The one-dimensional soft-Coulomb model of [He–He–H–H]³⁺

Three electrons on a continuous line repel by w(r) = 1/√(r² + 1), in atomic units. Fixed nuclei of charges 2, 2, 1 and 1 at x = −3, −1.5, 1 and 3 attract each with v(x) = −2/√((x + 3)² + 1) − 2/√((x + 1.5)² + 1) − 1/√((x − 1)² + 1) − 1/√((x − 3)² + 1). E is the lowest doublet, and E′ the lowest quartet. Nuclear repulsion is not included.

Bounds, including those on v and orbital energies, are rounded outwards (lower ones down, upper ones up). Gaps come from the printed numbers.

Cutting the line at ±10 with Neumann conditions can only lower E, and v ≥ −0.684 outside. With one, two or three electrons out there, their repulsion dropped and the rest bounded as below, the energy is at least −5.989 − 0.684 = −6.673, −3.356 − 2 × 0.684 = −4.724 or −3 × 0.684 = −2.052. So a lower bound for |x| < 10 holds on the whole line, up to −6.673.

At the nuclei, v(−3) = −2 − 2/√3.25 − 1/√17 − 1/√37 = −3.516, v(−1.5) = −2/√3.25 − 2 − 1/√7.25 − 1/√21.25 = −3.698, v(1) = −2/√17 − 2/√7.25 − 1 − 1/√5 = −2.675 and v(3) = −2/√37 − 2/√21.25 − 1/√5 − 1 = −2.210. Inside the cuts, orbitals 1 to 4 have energies of at least −3.356, −2.662, −2.268, −1.868. Dropping w gives E ≥ −2 × 3.356 − 2.662 = −9.374.

A preliminary trial state gives E ≤ −7.76. Bazley's inequality w ≥ P[P(w + c)⁻¹P]⁻¹P − c holds for any projection P and shift c > 0. If P keeps the orbital products with energy under the cutoff −7.76 + 3c, all others stay at or above −7.76, and a finite matrix gives the bound. Projected singly, the pairs in the orbitals (1,1,2), even or odd under exchange, would trade means for harmonic means:
pair | number | ⟨w⟩ | 1/⟨1/(w + 0.2)⟩ − 0.2
(1,1) even | 1 | 0.752 | 0.703
(1,2) odd | 1.5 | 0.579 − 0.102 ≈ 0.477 | 0.439
(1,2) even | 0.5 | 0.579 + 0.102 ≈ 0.681 | 0.609
First order is about −9.374 + 0.752 + 1.5 × 0.477 + 0.5 × 0.681 ≈ −7.566. The cutoff −7.16 keeps 24 doublets and gives −7.774. The best trial state's main configurations in the first eight orbitals have these uncertified weights.
orbitals | energy | in that matrix's lowest state | in the best trial state
(1,1,2) | −2 × 3.356 − 2.662 = −9.374 | 0.5954 | 0.5869
(1,1,3) | −2 × 3.356 − 2.268 = −8.980 | 0.3179 | 0.3210
(1,1,4) | −2 × 3.356 − 1.868 = −8.580 | 0.0558 | 0.0571
(1,2,3) | −3.356 − 2.662 − 2.268 = −8.286 | 0.0220 | 0.0228
(2,2,3) | −2 × 2.662 − 2.268 = −7.592 | 0.0023 | 0.0030
(1,2,4) | −3.356 − 2.662 − 1.868 = −7.886 | 0.0022 | 0.0028
(1,3,4) | −3.356 − 2.268 − 1.868 = −7.492 | 0.0009 | 0.0014
all others | – | 0.0035 | 0.0050

Rayleigh–Ritz with walls at ±10 gives upper bounds, and gaps are relative to w's effect, 1.61.
c | cutoff | Neumann states | lower | upper | gap | time
0.2 | −7.16 | 24 | −7.774 | −7.759 | 0.93% | 30 ms
0.5 | −6.26 | 63 | −7.7661 | −7.7613 | 0.30% | 40 ms
1 | −4.76 | 213 | −7.7636 | −7.7624 | 0.075% | 70 ms
2 | −1.76 | 1021 | −7.76290 | −7.76273 | 0.011% | 0.57 s
So −7.76290 ≤ E ≤ −7.76273. Removing electrons in turn (the least spin is lowest, by Lieb–Mattis) leaves [He–He–H–H]⁴⁺ in [−5.98869, −5.98867], costing 1.77404 to 1.77423, then [He–He–H–H]⁵⁺ in [−3.35573, −3.35572], costing 2.63294 to 2.63297.

The same method encloses the other state.
state | bound without w (inside the cuts) | main orbitals and weight | lower | upper | minus E
lowest quartet | −8.286 | (1,2,3), 88% | −7.154648 | −7.154613 | [0.608082, 0.608287]

Moving the four nuclei gives:
spacings | nuclear repulsion | that plus E | E′ − E
0.5, 1.5, 1 | 7.6639 | [−1.82762, −1.82729] | [1.18712, 1.18782]
1, 2, 1.5 | 5.8933 | [−2.67400, −2.67345] | [0.85569, 0.85648]
1.5, 2.5, 2 | 4.656526 | [−3.10638, −3.10620] | [0.608082, 0.608287]
2, 3, 2.5 | 3.8070 | [−3.27296, −3.27217] | [0.40830, 0.40932]
3, 4, 3.5 | 2.7615 | [−3.33256, −3.33189] | [0.16577, 0.16668]
The total falls at each step outwards.